Consistent marginals for the spin-1 XYZ chain with a field along x

Each site n ∈ ℤ has a spin Sₙ of length 1 (ħ = 1), and

H = Σₙ [−SˣₙSˣₙ₊₁ − 0.75 SʸₙSʸₙ₊₁ − 2 SᶻₙSᶻₙ₊₁ − 1.5 Sˣₙ].

Bound the ground-state energy per site, e, by requiring a cluster's density matrix to look translation invariant.

Gaps and percentages come from the printed, rounded numbers, unless stated otherwise.

On S₁S₂S₃, sharing each term equally among its copies gives

K = −(1/2) (Sˣ₁Sˣ₂ + Sˣ₂Sˣ₃ + Sˣ₁ + Sˣ₂ + Sˣ₃) − (3/8) (Sʸ₁Sʸ₂ + Sʸ₂Sʸ₃) − Sᶻ₁Sᶻ₂ − Sᶻ₂Sᶻ₃,

whose translates add up to H. The lowest of the 27 levels of K is −2.68711. So e ≥ −2.6872 (bounds are verified and rounded outwards). Averaged over translations, the true state has the same reduced density matrix (marginal) on S₁S₂ and S₂S₃, and minimizing ⟨K⟩ under that condition raises the bound to −2.6725. To see what matters, each row below requires one more operator to have the same mean on all its copies in the cluster. Each was picked for its gain and simplicity, from up to 13 tried at that step.

operator | copies' means in the previous optimal density matrix | e ≥ | part of the full gain so far
Sˣₙ | 0.861, 0.810, 0.861 | −2.6750 | 83%
(Sᶻₙ)² | 0.682, 0.662, 0.682 | −2.6725 | 100%

The multipliers of these conditions add terms that cancel between translates. Rounded, they give the certificate

K′ = −0.5 Sˣ₁Sˣ₂ − 0.5 Sˣ₂Sˣ₃ − 0.375 Sʸ₁Sʸ₂ − 0.375 Sʸ₂Sʸ₃ − Sᶻ₁Sᶻ₂ − Sᶻ₂Sᶻ₃ − 0.15 Sˣ₁ − 1.2 Sˣ₂ − 0.15 Sˣ₃ + 0.1 (Sᶻ₁)² − 0.2 (Sᶻ₂)² + 0.1 (Sᶻ₃)².

The lowest of the 27 levels of K′ is −2.6726. So e ≥ −2.6726. The last row's −2.6725 uses the multipliers before rounding, in a separate certificate.

On S₁…S₄, equal shares give −2.6657, and equal marginals on S₁S₂S₃ and S₂S₃S₄ give −2.6465.

operator | copies' means in the previous optimal density matrix | e ≥ | part of the full gain so far | lost if only this row is dropped (from unrounded values)
SˣₙSˣₙ₊₁ | 0.780, 0.731, 0.780 | −2.6528 | 67% | 3%
(Sˣₙ)² | 0.889, 0.865, 0.865, 0.889 | −2.6492 | 86% | 2%
(Sˣₙ)²(Sˣₙ₊₁)² | 0.804, 0.797, 0.804 | −2.6485 | 90% | 2%
Sˣₙ | 0.848, 0.838, 0.838, 0.848 | −2.6475 | 95% | 8%
(Sᶻₙ)² | 0.666, 0.660, 0.660, 0.666 | −2.6467 | 99% | 4%

Rounded, the multipliers of these conditions give

K″ = −0.2 Sˣ₁Sˣ₂ − 0.6 Sˣ₂Sˣ₃ − 0.2 Sˣ₃Sˣ₄ − 0.25 Sʸ₁Sʸ₂ − 0.25 Sʸ₂Sʸ₃ − 0.25 Sʸ₃Sʸ₄ − 0.65 Sᶻ₁Sᶻ₂ − 0.7 Sᶻ₂Sᶻ₃ − 0.65 Sᶻ₃Sᶻ₄ − 0.1 Sˣ₁ − 0.65 Sˣ₂ − 0.65 Sˣ₃ − 0.1 Sˣ₄ − 0.15 (Sˣ₁)² + 0.15 (Sˣ₂)² + 0.15 (Sˣ₃)² − 0.15 (Sˣ₄)² + 0.05 (Sˣ₁)²(Sˣ₂)² − 0.15 (Sˣ₂)²(Sˣ₃)² + 0.1 (Sˣ₃)²(Sˣ₄)² + 0.1 (Sᶻ₁)² − 0.1 (Sᶻ₂)² − 0.1 (Sᶻ₃)² + 0.1 (Sᶻ₄)².

The lowest of the 81 levels of K″ is −2.6474. So e ≥ −2.6474. The last row's −2.6467 uses the multipliers before rounding, and the full −2.6465 uses all the conditions, in separate certificates.

Matrix-product states of bond dimension χ give e ≤ −2.610 (χ = 2) and −2.615 (χ = 4 to 32). The best product state found has −2.5625, so the correlation energy is about 0.0525. The table's three lower bounds impose no condition, equal means for the terms of H, and equal marginals. The gap from the third to −2.615 is given relative to the correlation energy.

cluster | states | no condition | terms of H | marginals | gap | time
S₁S₂ | 9 | −2.743 | −2.743 | −2.743 | 244% | 0.4 s
S₁S₂S₃ | 27 | −2.6872 | −2.675 | −2.6725 | 110% | 0.02 s
S₁…S₄ | 81 | −2.6657 | −2.6466 | −2.6465 | 60% | 0.2 s

Hence −2.6465 ≤ e ≤ −2.615. The lower bound comes from the marginals on S₁…S₄, by a separate certificate that is not printed. On S₁…S₄, operators outside H close 0.3% of the gap left at −2.6466.

uncertified mean | optimum on 3 spins | on 4 | trial state
SˣₙSˣₙ₊₁ | 0.768 | 0.766 | 0.815
SʸₙSʸₙ₊₁ | −0.149 | −0.123 | −0.112
SᶻₙSᶻₙ₊₁ | 0.377 | 0.351 | 0.280
Sˣₙ | 0.841 | 0.847 | 0.883
(Sᶻₙ)² | 0.671 | 0.661 | 0.630

The optimum has entropy under 0.01 bits on S₁S₂S₃ but 0.58 on S₁S₂, a drop that no translation-invariant state can have. On S₁…S₄ the drop is 0.57 bits.

With coefficient g on O = Sˣₙ, equal marginals within S₁…S₄ and freshly optimized trial states with χ ≤ 16 give:

g | e ≥ | e ≤ | product state | gap | ⟨O⟩ at the optimum | in the trial state
−0.375 | −2.03976 | −2.03911 | −2.03516 | 16% | 0.196 | 0.193
−0.75 | −2.1534 | −2.1484 | −2.1406 | 64% | 0.417 | 0.392
−1.5 | −2.6465 | −2.615 | −2.5625 | 60% | 0.847 | 0.883
−2.25 | −3.333 | −3.320 | −3.250 | 19% | 0.954 | 0.967
−3 | −4.0587 | −4.0527 | −4.0000 | 11% | 0.978 | 0.983